From density inequalities to an energy bound: Er⁷⁺

The erbium ion Er⁷⁺ has 61 electrons and a fixed nucleus, with H = Σᵢ(−½∇ᵢ² − 68/rᵢ) + W (continuum, nonrelativistic, atomic units), where W sums 1/rᵢⱼ over 1830 pairs. A state with density ρ has kinetic energy T ≥ K∫ρ^(5/3) with K = 2.235 (Lieb–Thirring, with Frank, Hundertmark, Jex and Nam's constant), and ⟨W⟩ ≥ D(ρ) − C∫ρ^(4/3) with C = 1.68 (Lieb–Oxford), where D is the Hartree energy. Use them to bound Er⁷⁺'s lowest energy E.

Bounds are rounded outwards (lower ones down, upper ones up). Gaps and percentages come from the printed numbers.

The Hartree–Fock determinant [Kr] 4d¹⁰ 4f⁹ 5s² 5p⁴ ⁸I° gives E ≤ −12485. It has T = 12485 against K∫ρ^(5/3) = 9234, and a repulsion 259 below its Hartree energy against the allowance C∫ρ^(4/3) = 564 (ρ spherically averaged). So Lieb–Thirring gives away 3251, or 26% of T, and Lieb–Oxford 305.

Without W, Lieb–Thirring gives E ≥ −1.471 × 68² × 61^(1/3) ≥ −26776, where the exact shells give −68²(2/2 + 8/8 + 18/18 + 32/32 + 1/50) ≥ −18589. To keep W, use D(ρ) ≥ ∫Vρ − D(σ), which drops D(ρ − σ) ≥ 0. Here σ is a sum of Gaussians of charges q and radii a, with the potential V = Σq erf(r/a)/r. Then E ≥ 61μ − D(σ) + ∫min[Kρ^(5/3) − Cρ^(4/3) − (68/r − V + μ)ρ], minimized over ρ at each point. With (q, a) = (1.4, 0.01), (8, 0.048), (22.5, 0.16), (28.6, 0.47) and μ = −6, E ≥ −19375. That is still 786 below the bare shells.

Instead, apply Lieb–Thirring only to a share ε of T, just to tame the concave term, and keep the rest exact. As f(ρ) = εKρ^(5/3) − Cρ^(4/3) ≥ −C²ρ/(4εK), that costs about εT + 61C²/(4εK) = 12485ε + 19.3/ε, which suggests ε ≈ 0.039. The full bound is best at ε = 0.038, which leaves 61 electrons in h = −0.481∇² − 68/r + V − C²/(0.152K), a shift of about 8.31. Then (q, a) = (1.3, 0.013), (5.5, 0.051), (16.5, 0.15), (25.1, 0.43), (12.7, 0.99) gives D(σ) ≤ 4761.65 (the unrounded sum of self-energies near 51.9, 237, 724, 585, 65.0 and cross terms near 153, 161, 85.6, 18.8, 646, 360, 79.5, 1026, 236, 333) and, per electron, the lower bounds 1s² −2028.35, 2s² −334.41, 2p⁶ −318.75, 3s² −83.34, 3p⁶ −76.45, 3d¹⁰ −63.77, 4s² −25.76, 4p⁶ −23.05, 4d¹⁰ −18.23, 5s² −13.07, 5p⁶ −12.25, 4f⁷ −12.21, so E ≥ −8458.33 − 4761.65 ≥ −13220.

A better line under f is a tangent to its convex envelope g, taken at the local value of σ: f(ρ) ≥ g(σ) + g′(σ)(ρ − σ). For ε = 0.056, g = f above ρ = (C/(2εK))³ = 302, where the determinant has about 16 electrons. Now h = −0.472∇² − 68/r + V + g′(σ), with (q, a) = (0.16, 0.0065), (1.2, 0.015), (5.6, 0.054), (16.2, 0.15), (25.9, 0.43), (11.9, 0.98). The tables give its terms at a few radii (adding V's parts as rounded), and then its filled levels beside the unscreened ones.

r | σ | V | g′(σ)
0.01 | 57800 | 16 + 79 + 116 + 122 + 68 + 14 = 415 | 225
0.03 | 6750 | 5 + 40 + 106 + 120 + 68 + 14 = 353 | 32.2
0.1 | 817 | 2 + 12 + 56 + 106 + 67 + 14 = 257 | −2.71
0.3 | 53.8 | 0.5 + 4.0 + 18.7 + 53.7 + 58.4 + 13.3 = 148.6 | −5.64
1 | 1.06 | 0.2 + 1.2 + 5.6 + 16.2 + 25.9 + 10.1 = 59.2 | −5.64
3 | under 0.001 | 0.05 + 0.40 + 1.87 + 5.40 + 8.63 + 3.97 = 20.32 | −5.64

subshell | electrons | −68²/(1.888n²) | determinant's orbital energy | level ≥
1s | 2 | −2449 | −1986 | −1943.71
2s | 2 | −612 | −329 | −324.90
2p | 6 | −612 | −313 | −311.76
3s | 2 | −272 | −78.5 | −80.17
3p | 6 | −272 | −71.5 | −74.08
3d | 10 | −272 | −58.7 | −62.53
4s | 2 | −153 | −19.6 | −22.98
4p | 6 | −153 | −16.7 | −20.45
4d | 10 | −153 | −11.5 | −15.81
5s | 2 | −98.0 | −5.55 | −10.47
4f | 13 | −153 | −5.14 | −9.78

With D(σ) ≤ 4773.03 (the unrounded sum of self-energies near 1.57, 38.3, 232, 698, 622, 57.6 and cross terms near 13.3, 18.6, 19.5, 10.9, 2.19, 135, 146, 81.5, 16.4, 642, 378, 76.6, 1040, 219, 325) and ∫[σg′(σ) − g(σ)] ≤ 195.65, E ≥ −8112.74 − 4773.03 − 195.65 ≥ −13082. Other shares, with σ refitted, give:

ε | constant shift: E ≥ | tangent: E ≥ | gain
0.01 | −14280 | −14279 | 1
0.03 | −13250 | −13194 | 56
0.1 | −13782 | −13166 | 616
0.2 | −15385 | −13514 | 1871

Evaluating each step in the determinant splits the gap (uncertified):

step | constant, ε = 0.038 | tangent, ε = 0.056
Lieb–Oxford | 305 | 305
Lieb–Thirring on εT | 124 | 182
replacing f by a line | 294 | 100
D(ρ − σ) | 2 | 1
the rest (orbital relaxation, mesh and rounding) | 10 | 9

The pointwise, constant and tangent bounds miss the determinant by 55%, 5.9% and 4.8% of its energy. In the last, Lieb–Oxford causes 51% of the gap. The bound −13082 closes 90% of the bare shells' gap. Onsager's smearing, which needs no share of T, gives the best bound, E ≥ −12734. The pointwise, constant and tangent bounds took 0.5, 2 and 9 seconds, but the constant one started from the σ of Onsager's bound, which took 10.